Quantum Max Cut on a graph with 8 vertices and 11 edges

On 8 qubits, hᵢⱼ = (1 − SWAPᵢⱼ)/2 projects on a singlet. Bound the top eigenvalue λ of Σ hᵢⱼ over the 11 edges 1–2, 2–3, 2–5, 2–8, 3–4, 4–5, 4–6, 4–7, 5–6, 6–7, 7–8.

Bounds are rounded outwards (lower ones down, upper ones up). Percentages come from the printed bounds, and the share of λ that the matching achieves is rounded down.

Any state's score bounds λ from below. A maximum cut, {1,3,5,7,8} | {2,4,6}, misses 4–6, 7–8, and scores 9/2 as a product state. Singlets on the matching 1–2, 3–4, 5–6, 7–8 leave 1/4 on the other edges, and score 4 + 7/4 = 5.75.

From above, a star of d edges has Σh ≤ (d+1)/2, so the positive parts of 2⟨h⟩ − 1 form a fractional matching. Its dual, yᵢ + yⱼ ≥ 1 with y = 1 on {2,4,5,7} (0 elsewhere), gives λ ≤ (11 + 4)/2 = 7.5.

Squares of Hermitian operators are nonnegative, and expand by h² = h and {hᵢⱼ, hᵢₖ} = (hᵢⱼ + hᵢₖ − hⱼₖ)/2.
  (7 − 3(h₁₂ + h₂₅ + h₂₈) − 2h₂₃)² = 49 − 21(h₁₂ + h₂₅ + h₂₈) − 15h₂₃ − 3(h₁₃ + h₃₅ + h₃₈) − 4.5(h₁₅ + h₁₈ + h₅₈), weight 15
  (4 − 2h₂₃ − 3h₃₄)² = 16 − 9h₂₃ − 12h₃₄ − 3h₂₄, weight 10
  (5 − 4h₃₄ − h₄₅ − 2h₄₇)² = 25 − 18h₃₄ − 6h₄₅ − 11h₄₇ − 2h₃₅ − 4h₃₇ − h₅₇, weight 11
  (4 − h₄₆ − 3h₅₆ − 2h₆₇)² = 16 − 4.5h₄₆ − 10.5h₅₆ − 8h₆₇ − 1.5h₄₅ − h₄₇ − 3h₅₇, weight 7
  (6 − 2h₄₇ − 3h₆₇ − 4h₇₈)² = 36 − 13h₄₇ − 18h₆₇ − 22h₇₈ − 3h₄₆ − 4h₄₈ − 6h₆₈, weight 14
  (3 − 2(h₄₅ + h₄₆ + h₅₆))² = 9 − 6(h₄₅ + h₄₆ + h₅₆), weight 40
The weighted sum is ≥ 0, with constant 15×49 + 10×16 + 11×25 + 7×16 + 14×36 + 40×9 = 2146. Dropping non-edges, each coefficient of −h should reach 315:
  1–2: 15×21 = 315
  2–3: 15×15 + 10×9 = 315
  2–5: 15×21 = 315
  2–8: 15×21 = 315
  3–4: 10×12 + 11×18 = 318
  4–5: 11×6 + 7×1.5 + 40×6 = 316.5
  4–6: 7×4.5 + 14×3 + 40×6 = 313.5, short by 1.5
  4–7: 11×11 + 7×1 + 14×13 = 310, short by 5
  5–6: 7×10.5 + 40×6 = 313.5, short by 1.5
  6–7: 7×8 + 14×18 = 308, short by 7
  7–8: 14×22 = 308, short by 7
Since h ≤ 1, λ ≤ (2146 + 22)/315 < 6.8826.

Diagonalization certifies 6.19451 ≤ λ ≤ 6.19452. Measured from the lower end, the stars are 21% off and these squares 11%. At level k of a hierarchy, a semidefinite program finds the best sum of squares of degree-k polynomials in Paulis or swaps:
  Pauli level 1 (28 moments): λ ≤ 8.5690, 38% off
  swap level 1 (238 moments): λ ≤ 6.3522, 2.5% off
  Pauli level 2 (238 moments, 0.1 s): λ ≤ 6.2461, 0.83% off
  swap level 1 plus products of two edges (536 moments, 0.5 s): λ ≤ 6.19452, <0.001% off

Uncertified ⟨h⟩ at swap level 1 (in brackets, the top eigenstate): 0.71 (0.88) on 1–2, 0.57 (0.47) on 2–3, 0.53 (0.48) on 2–5, 0.45 (0.25) on 2–8, 0.79 (0.89) on 3–4, 0.52 (0.45) on 4–5, 0.20 (0.12) on 4–6, 0.47 (0.43) on 4–7, 0.74 (0.86) on 5–6, 0.61 (0.46) on 6–7, 0.75 (0.90) on 7–8. The relaxation puts 7.602 on the 21 pairs within {2…8}, where a total spin ≥ 1/2 allows (7 − 1)(7 + 3)/8 = 7.5. That constraint alone gives 6.3404, closing 7% of the gap.

Total spin 4 scores 0. For each lower total spin S, the top eigenvalue, and its bound from swap level 1 with ⟨hS²⟩ = S(S+1)⟨h⟩ imposed:
  S = 3, irrep [7,1], dimension 8 − 1 = 7: 2.829; bound 2.830
  S = 2, irrep [6,2], dimension 28 − 8 = 20: 5.053; bound 5.086
  S = 1, irrep [5,3], dimension 56 − 28 = 28: 6.136; bound 6.223
  S = 0, irrep [4,4], dimension 70 − 56 = 14: 6.195; bound 6.226
Only S = 0 and 1 have bounds reaching λ.

By the printed squares alone, the matching achieves 5.75/6.8826 ≥ 83.5% of λ.